Six particles with a logarithmic potential in two dimensions: the lowest level of each permutation symmetry

Six particles of equal mass move in the two-dimensional continuum at zero total momentum, with H = Σpᵢ²/2m + Σv(rᵢⱼ) over 15 pairs and v(r) = ln r. Units are ħ = m = 1. Functions of their positions are sorted by Young diagrams, from the symmetric [6] to the antisymmetric [1,1,1,1,1,1]. Bound the bottom E of the spectrum for each diagram. Which orderings follow?

Bounds and ranges are rounded outwards (lower ends down, upper ends up). Gaps come from the printed numbers.

Pairs. At zero total momentum H is the sum over pairs of ap² + v with a = 2/6 (Hall–Post), so an even pair is above that operator's lowest even level, and an odd pair above its lowest odd one. These are at least −0.0228 and 0.8368. On average, even pairs outnumber odd ones by the diagram's content, Σ(column − row).
Stars. H is also half the sum, over each choice of a central particle, of the others moving independently around it in ap² + v with a = 1/5 (Lévy-Leblond). They must fill its levels as if each column of the diagram were one kind of fermion. Let Fₙ be the sum of the lowest n states; labels such as 1p count the levels within a partial wave. A column of length n then contributes [(6 − n)Fₙ + nFₙ₋₁]/2. The lowest states are at or above −0.2783 (1s), 0.5814 (1p ×2), 0.8565 (2s) and 1.0396 (1d ×2).
diagram | content | even, odd pairs | pairs: E ≥
[6] | 15 | 15, 0 | −0.35
[5,1] | 9 | 12, 3 | 2.23
[4,2] | 5 | 10, 5 | 3.95
[4,1,1] | 3 | 9, 6 | 4.81
[3,3] | 3 | 9, 6 | 4.81
[3,2,1] | 0 | 7.5, 7.5 | 6.10
[3,1,1,1] | −3 | 6, 9 | 7.39
[2,2,2] | −3 | 6, 9 | 7.39
[2,2,1,1] | −5 | 5, 10 | 8.25
[2,1,1,1,1] | −9 | 3, 12 | 9.97
[1,1,1,1,1,1] | −15 | 0, 15 | 12.55
Stars beat pairs for none of these; for [1,1,1,1,1,1] they give 3 F₅ ≥ 8.34.

Upper bounds come from one determinant for each column, a product that has exactly that symmetry because the columns fill nested sets of oscillator orbitals, the lowest being exp(−r²/2s), filled in the order x, y, xx, xy, …. With Q quanta, their internal kinetic energy is (Q + 5)/2s, and their potential energy is a sum of Talmi integrals Iₖ, the means of v in the densities r²ᵏ exp(−r²/2s). As v is concave in r², any tangent α + λr² lies above it, and that solvable problem bounds E from the same side (envelope theory). The gap to the best lower bound is relative to the trial state's kinetic energy.
diagram | Q | ⟨V⟩ | s | E ≤ | envelope: E ≤ | gap
[6] | 0 | 15I₀ | 0.333 | 0.13 | 4.46 | 6.4%
[5,1] | 1 | 12I₀ + 3I₁ | 0.4 | 3.00 | 7.20 | 10%
[4,2] | 2 | (39/4)I₀ + (9/2)I₁ + (3/4)I₂ | 0.467 | 5.47 | 9.51 | 20%
[4,1,1] | 2 | 9I₀ + 6I₁ | 0.467 | 5.66 | 9.51 | 11%
[3,3] | 3 | (33/4)I₀ + (9/2)I₁ + (9/4)I₂ | 0.533 | 7.60 | 11.51 | 37%
[3,2,1] | 3 | 7I₀ + 7I₁ + I₂ | 0.533 | 7.91 | 11.51 | 24%
[3,1,1,1] | 4 | (23/4)I₀ + (35/4)I₁ − (7/4)I₂ + (9/4)I₃ | 0.6 | 9.67 | 13.28 | 30%
[2,2,2] | 4 | 5I₀ + 8I₁ + 2I₂ | 0.6 | 10.04 | 13.28 | 35%
[2,2,1,1] | 5 | (69/16)I₀ + (153/16)I₁ − (33/16)I₂ + (51/16)I₃ | 0.667 | 11.49 | 14.86 | 43%
[2,1,1,1,1] | 6 | (21/8)I₀ + (93/8)I₁ − (33/8)I₂ + (39/8)I₃ | 0.733 | 13.24 | 16.29 | 44%
[1,1,1,1,1,1] | 8 | 15I₁ − 9I₂ + 9I₃ | 0.867 | 16.30 | 18.80 | 50%

What follows. The bounds order 41 of the 55 pairs of diagrams, through chains of these steps: [6] is below [5,1]; [5,1] is below [4,2], [4,1,1] and [3,3]; [4,2] and [4,1,1] are below [3,2,1], [3,1,1,1] and [2,2,2]; [3,3] and [3,2,1] are below [2,2,1,1] and [2,1,1,1,1]; [3,1,1,1] is below [2,1,1,1,1] and [1,1,1,1,1,1]; [2,2,2] and [2,2,1,1] are below [1,1,1,1,1,1]. The step from [6] to [5,1] costs between 2.1 and 3.4.